Quantum Max Cut on a graph with 12 vertices and 17 edges

On 12 qubits, hᵢⱼ = (1 − SWAPᵢⱼ)/2 projects on a singlet. Bound the top eigenvalue λ of Σ hᵢⱼ over the 17 edges 1–2, 1–10, 2–3, 3–4, 3–6, 4–5, 5–6, 5–7, 5–9, 5–12, 6–7, 7–8, 7–12, 8–9, 9–10, 10–11, 11–12.

Bounds are rounded outwards (lower ones down, upper ones up). Percentages come from the printed bounds, and the share of λ that the matching achieves is rounded down.

Any state's score bounds λ from below. A maximum cut, {1,3,5,7,9,11} | {2,4,6,8,10,12}, misses 5–7, 5–9, and scores 15/2 as a product state. Singlets on the matching 1–2, 3–6, 4–5, 7–8, 9–10, 11–12 leave 1/4 on the other edges, and score 6 + 11/4 = 8.75.

From above, a star of d edges has Σh ≤ (d+1)/2, so the positive parts of 2⟨h⟩ − 1 form a fractional matching. Its dual, yᵢ + yⱼ ≥ 1 with y = 1 on {1,3,5,7,9,11} (0 elsewhere), gives λ ≤ (17 + 6)/2 = 11.5.

Squares of Hermitian operators are nonnegative, and expand by h² = h and {hᵢⱼ, hᵢₖ} = (hᵢⱼ + hᵢₖ − hⱼₖ)/2.
  (4 − 3h₁,₂ − 2h₁,₁₀)² = 16 − 12h₁,₂ − 9h₁,₁₀ − 3h₂,₁₀, weight 16
  (2 − (h₂,₃ + h₃,₄ + h₃,₆))² = 4 − 2(h₂,₃ + h₃,₄ + h₃,₆) − 0.5(h₂,₄ + h₂,₆ + h₄,₆), weight 96
  (10 − 5h₄,₅ − 4h₅,₆ − 2(h₅,₇ + h₅,₉) − 3h₅,₁₂)² = 100 − 47.5h₄,₅ − 40h₅,₆ − 22(h₅,₇ + h₅,₉) − 31.5h₅,₁₂ − 10h₄,₆ − 5(h₄,₇ + h₄,₉) − 7.5h₄,₁₂ − 4(h₆,₇ + h₆,₉) − 6h₆,₁₂ − 2h₇,₉ − 3(h₇,₁₂ + h₉,₁₂), weight 4
  (8 − 2h₅,₇ − 4(h₆,₇ + h₇,₈) − 3h₇,₁₂)² = 64 − 17h₅,₇ − 30(h₆,₇ + h₇,₈) − 24h₇,₁₂ − 4(h₅,₆ + h₅,₈) − 3h₅,₁₂ − 8h₆,₈ − 6(h₆,₁₂ + h₈,₁₂), weight 6
  (3 − 2(h₇,₈ + h₈,₉))² = 9 − 6(h₇,₈ + h₈,₉) − 2h₇,₉, weight 2
  (6 − 2h₅,₉ − 4h₈,₉ − 3h₉,₁₀)² = 36 − 13h₅,₉ − 22h₈,₉ − 18h₉,₁₀ − 4h₅,₈ − 3h₅,₁₀ − 6h₈,₁₀, weight 8
  (2 − (h₁,₁₀ + h₉,₁₀ + h₁₀,₁₁))² = 4 − 2(h₁,₁₀ + h₉,₁₀ + h₁₀,₁₁) − 0.5(h₁,₉ + h₁,₁₁ + h₉,₁₁), weight 24
  (3 − 2(h₁₀,₁₁ + h₁₁,₁₂))² = 9 − 6(h₁₀,₁₁ + h₁₁,₁₂) − 2h₁₀,₁₂, weight 24
  (9 − 4(h₅,₁₂ + h₇,₁₂) − 6h₁₁,₁₂)² = 81 − 36(h₅,₁₂ + h₇,₁₂) − 48h₁₁,₁₂ − 8h₅,₇ − 12(h₅,₁₁ + h₇,₁₁), weight 1
The weighted sum is ≥ 0, with constant 16×16 + 96×4 + 4×100 + 6×64 + 2×9 + 8×36 + 24×4 + 24×9 + 81 = 2123. Dropping non-edges, each coefficient of −h should reach 192:
  1–2: 16×12 = 192
  1–10: 16×9 + 24×2 = 192
  2–3: 96×2 = 192
  3–4: 96×2 = 192
  3–6: 96×2 = 192
  4–5: 4×47.5 = 190, short by 2
  5–6: 4×40 + 6×4 = 184, short by 8
  5–7: 4×22 + 6×17 + 8 = 198
  5–9: 4×22 + 8×13 = 192
  5–12: 4×31.5 + 6×3 + 36 = 180, short by 12
  6–7: 4×4 + 6×30 = 196
  7–8: 6×30 + 2×6 = 192
  7–12: 4×3 + 6×24 + 36 = 192
  8–9: 2×6 + 8×22 = 188, short by 4
  9–10: 8×18 + 24×2 = 192
  10–11: 24×2 + 24×6 = 192
  11–12: 24×6 + 48 = 192
Since h ≤ 1, λ ≤ (2123 + 26)/192 < 11.1928.

Diagonalization certifies 10.1965 ≤ λ ≤ 10.1966. Measured from the lower end, the stars are 13% off and these squares 9.8%. At level k of a hierarchy, a semidefinite program finds the best sum of squares of degree-k polynomials in Paulis or swaps:
  Pauli level 1 (66 moments): λ ≤ 14.5758, 43% off
  swap level 1 (1551 moments, 1 s): λ ≤ 10.4407, 2.4% off
  Pauli level 2 (1551 moments, 2 s): λ ≤ 10.2688, 0.71% off

Uncertified ⟨h⟩ at swap level 1 (in brackets, the top eigenstate): 0.81 (0.85) on 1–2, 0.60 (0.54) on 1–10, 0.58 (0.53) on 2–3, 0.67 (0.66) on 3–4, 0.67 (0.70) on 3–6, 0.74 (0.77) on 4–5, 0.55 (0.63) on 5–6, 0.24 (0.19) on 5–7, 0.46 (0.32) on 5–9, 0.45 (0.42) on 5–12, 0.59 (0.49) on 6–7, 0.66 (0.63) on 7–8, 0.61 (0.66) on 7–12, 0.74 (0.77) on 8–9, 0.64 (0.64) on 9–10, 0.65 (0.66) on 10–11, 0.76 (0.72) on 11–12. The relaxation puts 7.522 on the 21 pairs within {3…9}, where a total spin ≥ 1/2 allows (7 − 1)(7 + 3)/8 = 7.5. That constraint alone gains almost nothing.

By the printed squares alone, the matching achieves 8.75/11.1928 ≥ 78.1% of λ.